Heat-bath dynamics of sequences of 4 letters with forbidden neighbours

Each site of an infinite chain holds one of a, b, c, d. There may be no string bc, bd, cb, cc, cd, db, dc or dd. All allowed configurations have equal weight. At rate 1 each site is redrawn given all the others. Bound the generator's gap Δ in equilibrium.

All bounds are rounded outwards (lower ones down, upper ones up). The percentage width comes from the printed bounds, as does the percentage after “at least”, which is rounded down.

Minus the generator is H = Σhᵢ, with projectors hᵢ = 1 − (conditional average over site i). In each context, with a dot for that site, the odds of a:b:c:d are
1:1:1:1 in a·a
1:1:0:0 in a·b b·a b·b
Elsewhere its value is forced.
The moves connect all fillings of 2 or more sites, so only constants are invariant.

Path coupling gives Δ ≥ κ if a one-site difference between two copies always heals faster, by κ, than it spreads. The same update rule extends to forbidden configurations, so the copies may pass through those. The difference heals at rate 1, and spreads at the total variation by which it shifts a neighbour's law. When the site beyond is a, b, c, d, that is:
difference | either side | worst total
a/b | 1/2, 0, 0, 0 | 1
a/c | 3/4, 1/2, 0, 0 | 3/2
a/d | 3/4, 1/2, 0, 0 | 3/2
b/c | 1/2, 1/2, 0, 0 | 1
b/d | 1/2, 1/2, 0, 0 | 1
c/d | 0, 0, 0, 0 | 0
So κ = 1 − 3/2 = −1/2, which fails.

H² is H plus anticommutators, and only nearby ones can be negative. They obey {hᵢ,hⱼ} ≥ −c(hᵢ + hⱼ), with c the largest canonical correlation below 1 between the two sites, given the rest. The leading cases, one for each nonzero value:
context | joint weights | c²
a··a | [[1,1,1,1], [1,1,0,0], [1,0,0,0], [1,0,0,0]] | 16x² − 9x + 1 = 0, x = (9 + √17)/32
a··b | [[1,1,0,0], [1,1,0,0], [1,0,0,0], [1,0,0,0]] | 1/4
So c ≤ 0.641: H² ≥ (1 − 2c)H has coefficient −0.282 and fails.

The transfer matrix on a, b, c, d is [[1,1,1,1], [1,1,0,0], [1,0,0,0], [1,0,0,0]]. From x(x³ − 2x² − 2x + 2) = 0 its top eigenvalue is 2.481, with eigenvector (1, 0.6751, 0.4030, 0.4030). Unrounded, these give P(aa) = 0.22634, P(ab) = 0.15281, P(ac) = 0.09122, P(ad) = 0.09122, P(ba) = 0.15281, P(bb) = 0.10316, P(ca) = 0.09122, P(da) = 0.09122.

Upper bounds. A test function Σₓe^(ikx)uₓ gives Δ ≤ f/S, its Dirichlet form over its variance, per site. Below, [w] is 1 where the string w occurs and 0 elsewhere. For u = [a] − [c] at k = π, f sums probability × rate × |change|² over one direction of each move that contributes: (c→a) 0.09122 × 1/4 × 4; (c→b) 0.09122 × 1/4 × 1; (d→a) 0.09122 × 1/4 × 1; (d→c) 0.09122 × 1/4 × 1; a(b→a)a 0.09122 × 1/4 × 1; a(b→a)b 0.06159 × 1/2 × 1; b(b→a) 0.1032 × 1/2 × 1. S is the Fourier sum of the covariances at all distances, and both come from unrounded values. The best few distinct bounds from each length of string, with k the best multiple of π/2 or π/3 for each u:
u | mean | covariance at distance 0, 1, … | k | S | f | Δ ≤
[a] | 0.562 | 0.246, −0.0890, 0.0495 | π | 0.605 | 0.151 | 0.250
[b] | 0.256 | 0.190, 0.0376, 0.0176 | 0 | 0.3082 | 0.1508 | 0.490
[a] − [b] | 0.306 | 0.724, −0.0695, 0.108 | π | 1.211 | 0.5119 | 0.423
[a] − [c] | 0.470 | 0.432, −0.177, 0.0849 | π | 1.107 | 0.2648 | 0.240
[aa] | 0.226 | 0.175, 0.0400, −0.0145 | 2π/3 | 0.1658 | 0.1300 | 0.785
[ac] | 0.0912 | 0.0829, −0.00832, 0.00650 | π | 0.122 | 0.0684 | 0.561
Optimizing u on 2, 3, 4, 5 sites (4, 14, 30, 80 parameters, 0.04 s) gives Δ ≤ 0.200, 0.182675, 0.182607, 0.182603 at k = π.

Lower bounds. Let εₘ be the least nonzero level of m consecutive terms with the worst fixed boundary. Terms more than 1 apart commute, so their products are ≥ 0, and ‖h‖ ≤ 1. Squaring the block and adding its translates, as Knabe did, then gives Δ ≥ (mεₘ − 1)/(m − 1). Gosset and Mozgunov's weights j(m + 1 − j) on the terms give (28/27)(ε₆ − 3/28) at m = 6. A semidefinite program also finds a γ for which H² − γH splits into positive m-term pieces and positive distant products, so Δ ≥ γ.
m | largest matrix | εₘ ≥ | that boundary | Knabe | Gosset–Mozgunov | unknowns in the program | γ | seconds
2 | 8 | 0.3596 | a…a | none | none | 9 | fails (≈ −0.17) | 0.02
3 | 22 | 0.2961 | a…a | none | none | 92 | 0.143 | 0.07
4 | 52 | 0.2602 | a…a | 0.0136 | 0.0716 | 654 | 0.182508 | 0.3
5 | 132 | 0.2403 | a…a | 0.0503 | 0.106 | 4262 | 0.182587 | 15
6 | 324 | 0.2267 | a…a | 0.0720 | 0.123 | – | not run | 0.1

So 0.182587 ≤ Δ ≤ 0.182603, a width of 0.0088% of the upper bound. The level ε₆ exceeds Δ by at least 24%.